Local energies of the spin-(½, 1) XXZ bond-alternating chain

Each cell n ∈ ℤ has spins aₙ and bₙ of lengths ½ and 1 (ħ = 1), and

H = Σₙ [aˣₙbˣₙ + aʸₙbʸₙ + 1.5 aᶻₙbᶻₙ + 2 (bˣₙaˣₙ₊₁ + bʸₙaʸₙ₊₁) + 3 bᶻₙaᶻₙ₊₁].

Bound the ground-state energy per cell, e, by Barta's inequality with Jastrow functions.

Bounds are rounded outwards (lower ones down, upper ones and ⟨H⟩ up), but a fraction's decimal after ≈ is rounded to the nearest. Gaps come from the printed bounds.

Turning every aₙ by π about z leaves no positive off-diagonal element. The ground state is then nonnegative, so for any ψ > 0, e is an average of the local energy Hψ/ψ per cell over configurations, and at least its minimum. For spins of length s and z component m, put ψ = φ Π √binomial(2s, s + m). A step from m to m ± 1 then contributes s ∓ m in place of a square root. A pattern lists the sites in the order a₁, b₁, a₂, … and repeats. In patterns, +, 0 and − are m = 1, 0 and −1.

For φ = 1 the local energy is 2.25 on ↑+, −1.5 on ↑0, −5.25 on ↑−, 0.375 on ↑+↑0, −2.75 on ↑+↓− and −3.375 on ↑0↑−, and a search of all patterns finds nothing lower than −5.25.

For φ = Πₙ u^((bᶻₙ)²), lowering aᶻₙ and raising bᶻₙ multiplies φ by u^(2bᶻₙ + 1); lowering bᶻₙ and raising aᶻₙ₊₁, by u^(−2bᶻₙ + 1) (with the values before the move).

pattern | local energy | at u = 7/3
↑+ | 2.25 | 2.2500
↑0 | −1.5u | −3.5000
↑− | −2.25 − 3u⁻¹ | −3.5357
↑+↑0 | 1.125 − 0.75u | −0.6250
↑0↑− | −1.125 − 1.5u⁻¹ − 0.75u | −3.5179

Each piece of the local energy depends on at most two consecutive spins, so a configuration is a path through overlapping words, and the lowest is a cycle. The table shows a few, including the lowest from a search of them all, the pattern ↑−, so e ≥ −99/28 ≈ −3.5357.

For φ = Πₙ u^(2 aᶻₙbᶻₙ) v^(2 bᶻₙaᶻₙ₊₁), lowering aᶻₙ and raising bᶻₙ multiplies φ by u^(−2bᶻₙ − 1) v^(−2bᶻₙ₋₁ + 2aᶻₙ₊₁); lowering bᶻₙ and raising aᶻₙ₊₁, by u^(−2aᶻₙ + 2bᶻₙ₊₁) v^(2bᶻₙ − 1).

pattern | local energy | at u = 13/16, v = 3/5
↑+ | 2.25 | 2.2500
↑0 | −0.5u⁻¹v − uv⁻¹ | −1.7234
↑− | −2.25 − uv³ − 2u³v | −3.0692
↑+↑0 | 1.125 − 0.75u⁻¹v⁻¹ | −0.4135
↑+↓− | −0.75 − 2u⁻³v | −2.9872
↑0↓0 | −1.5u⁻¹v⁻¹ | −3.0769
↑−↓+ | 0.75 − uv⁻³ | −3.0116

With words of four spins, the search finds no cycle below the pattern ↑0↓0, so e ≥ −40/13 ≈ −3.0769.

A matrix-product state of bond dimension 32 gives e ≤ −2.83337. Each row below optimizes one factor for every product of z components of its type and of even degree. Distances count places in the order above. The factors printed above were simplified, so a row of the same type can do better. A gap is the distance to −2.83337 as a fraction of |e| ≈ 2.83337.

products | factors | e ≥ | gap | some lowest patterns | ⟨H⟩ in ψ | time
one site | 1 | −3.527 | 24% | ↑0, ↑−, ↓+ | −1.080 | 0.01 s
pairs, distance ≤ 1 | 3 | −3.063 | 8.1% | ↑−, ↓+, ↑+↓− | −2.508 | 0.01 s
pairs, distance ≤ 2 | 5 | −2.910 | 2.7% | ↑−, ↓+, ↑+↓0 | −2.393 | 0.01 s
pairs, distance ≤ 3 | 7 | −2.904 | 2.5% | ↑−, ↓+, ↑+↓+↓0 | −2.575 | 0.03 s
pairs, distance ≤ 4 | 9 | −2.882 | 1.7% | ↑−, ↓+, ↑0↓+↓0↑− | −2.591 | 0.2 s
degree ≤ 4, distance ≤ 2 | 9 | −2.878 | 1.6% | ↑0, ↑−, ↓+ | −2.564 | 0.06 s
degree ≤ 4, distance ≤ 3 | 19 | −2.848 | 0.52% | ↑−, ↓+, ↑+↓+↓0 | −2.662 | 0.3 s

So local energies and that state give −2.848 ≤ e ≤ −2.83337. The lower bound comes from the optimized factors of the row “degree ≤ 4, distance ≤ 3”, by a separate certificate that is not printed. For comparison, locally translation-invariant density matrices on seven spins give e ≥ −2.83362 (1 s), a gap of 0.00025, which is 59 times narrower than the 0.01463 of local energies. Altogether, with those density matrices, −2.83362 ≤ e ≤ −2.83337.